Cutting a C₁₃H₁₁ anion with two hexagons into fragments: lower bounds in the Hubbard model

The neutral parent is C₁₃H₁₁, with the SMILES [CH2]C1=C2C=CC=CC2=CC(=C)C1=C. Its 13 carbons, numbered in that order, have one π orbital each, and the 14 bonds are 1–2–…–11, 12–13, 2–12, 3–8 and 10–12. The Hamiltonian is H = −t Σ hᵢⱼ + U Σ nᵢ↑nᵢ↓, where hᵢⱼ = Σσ (c†ᵢσ cⱼσ + h.c.) hops along a bond. Here t = 1 and U = 8, so energies are in units of t.

We bound E₀, the lowest energy of this finite lattice model with 14 π electrons, using interacting pieces of at most six atoms.

Bounds are rounded outwards (lower ones down, upper ones up). Gaps and percentages come from the printed numbers.

From above, the best determinant found, which breaks spin symmetry with |n↑ − n↓| up to 0.97, gives 3.519 and a matrix-product state of bond dimension 200 gives E₀ ≤ 1.786, with a hopping energy of −9.67. For a lower bound, put xᵢ = nᵢ − 1 and qᵢ = xᵢ²/2. Since Σxᵢ = 1, the on-site terms equal 8Σqᵢ + 4, and any multiple μ(Σxᵢ − 1) can be subtracted. If H is cut into pieces, E₀ is at least the sum of their lowest eigenvalues, each taken over all electron numbers N and spins S (Anderson's bound).

Start with the stars (an atom and its neighbours). A piece that lies inside a larger one is dropped. Each term is shared equally among those of the 10 pieces that contain it. Here μ = 2.4, which leaves a constant of 6.4. Like pieces share a row.

piece | how many | N, S | energy ≥
−h₁₂ − 0.5(h₂₃ + h₂,₁₂) + 8q₁ + (8/3)(q₂ + q₁₂) + 2q₃ − 2.4x₁ − 0.8(x₂ + x₁₂) − 0.6x₃ | 1 | 4, 1 | −0.967
−0.5(h₂₃ + h₃₄ + h₃₈) + (8/3)(q₂ + q₄) + 2(q₃ + q₈) − 0.8(x₂ + x₄) − 0.6(x₃ + x₈) | 2 | 4, 1 | −0.757
−0.5(h₂,₁₂ + h₁₀,₁₂) − h₁₂,₁₃ + (8/3)(q₂ + q₁₀ + q₁₂) + 8q₁₃ − 0.8(x₂ + x₁₀ + x₁₂) − 2.4x₁₃ | 2 | 4, 1 | −0.946
−0.5(h₃₄ + h₄₅) + 2q₃ + (8/3)(q₄ + q₅) − 0.6x₃ − 0.8(x₄ + x₅) | 3 | 3, 1/2 | −0.530
−0.5(h₄₅ + h₅₆) + (8/3)(q₄ + q₅ + q₆) − 0.8(x₄ + x₅ + x₆) | 2 | 3, 1/2 | −0.499

So E₀ ≥ 6.4 − 0.967 − 2×0.757 − 2×0.946 − 3×0.530 − 2×0.499 = −0.561. The pieces' ground states disagree: ⟨h₉,₁₀⟩ is 0.58 in {9, 10, 11, 12} but 0.84 in {8, 9, 10} (the trial state has 0.63), and ⟨q₃⟩ is 0.032 in {1, 2, 3, 12} but 0.109 in {2, 3, 4, 8} (the trial state has 0.114). Moving a little of a term to the piece where it contributes the higher energy raises the sum.

The next table tunes the shares, then adds a free-electron piece that spans the whole graph (its minimum is −Σ|one-electron levels|), and then lets overlapping pieces trade terms Sᵢ·Sⱼ, xᵢxⱼ and longer hops that cancel in the sum. Each entry has its own tuned μ. A linking piece is a bond that those rings miss, with its neighbours if that makes at most six.

pieces | how many | atoms in each | equal | tuned | free piece | trades | gap/hopping energy | seconds
bonds | 14 | 2 | −5.26 | −5.22 | −3.95 | −3.95 | 59% | 1
stars | 10 | 3–4 | −0.43 | 0.40 | 0.40 | 0.41 | 14% | 1.6
connected triples | 20 | 3 | −1.47 | −0.88 | −0.88 | −0.83 | 27% | 2.9
hexagons with linking pieces | 5 | 4–6 | 0.04 | 0.76 | 0.76 | 0.82 | 10% | 6.3
connected sets of four | 32 | 4 | −1.15 | 0.57 | 0.57 | 0.63 | 12% | 23
bonds with all their neighbours | 11 | 4–6 | −0.01 | 0.95 | 0.95 | 1.05 | 7.6% | 24

For the bonds with all their neighbours, the three steps remove 53%, 0% and 6% of the equal shares' gap.

Here is a whole certificate on the hexagons with linking pieces, with the shares from the column “tuned” rounded. Here μ = 2.6, which leaves a constant of 6.6. A piece's slack is its mean in the trial state less its bound.

piece | copies | N, S | energy ≥ | slack
−h₁₂ − 0.8h₂₃ − 0.5h₂,₁₂ + 8q₁ + 6.4q₂ + 2.5q₃ + q₁₂ − 2.6x₁ − 2x₂ − 0.9x₃ − 0.3x₁₂ | 1 | 5, 1/2 | −0.958 | 0.206
−0.2h₂₃ − 0.1(h₂,₁₂ + h₁₀,₁₂) − 0.3h₃₈ − h₈₉ − 0.5h₉,₁₀ + 0.8q₂ + 1.1q₃ + 3.8q₈ + 6.7q₉ + 1.4q₁₀ + 0.6q₁₂ − 0.3(x₂ + x₃) − 1.2x₈ − 2.1x₉ − 0.4x₁₀ − 0.2x₁₂ | 1 | 7, 1/2 | −1.080 | 0.333
−0.4h₂,₁₂ − 0.5h₁₀,₁₂ − h₁₂,₁₃ + 0.8(q₂ + q₁₀) + 5.5q₁₂ + 8q₁₃ − 0.3(x₂ + x₁₀) − 1.8x₁₂ − 2.6x₁₃ | 1 | 5, 1/2 | −0.842 | 0.164
−(h₃₄ + h₄₅ + h₅₆ + h₆₇ + h₇₈) − 0.7h₃₈ + 4.4q₃ + 8(q₄ + q₅ + q₆ + q₇) + 4.2q₈ − 1.4(x₃ + x₈) − 2.6(x₄ + x₅ + x₆ + x₇) | 1 | 7, 1/2 | −2.248 | 0.260
−0.5h₉,₁₀ − h₁₀,₁₁ − 0.4h₁₀,₁₂ + 1.3q₉ + 5.8q₁₀ + 8q₁₁ + 0.9q₁₂ − 0.5x₉ − 1.9x₁₀ − 2.6x₁₁ − 0.3x₁₂ | 1 | 5, 1/2 | −0.781 | 0.132

So E₀ ≥ 6.6 − 0.958 − 1.080 − 0.842 − 2.248 − 0.781 = 0.691. The slacks add up to 1.095, which is this certificate's gap, and 30% of that lies in the piece on {2, 3, 8, 9, 10, 12}. The best entry in the table of all the cuts gives 1.05 ≤ E₀ ≤ 1.786.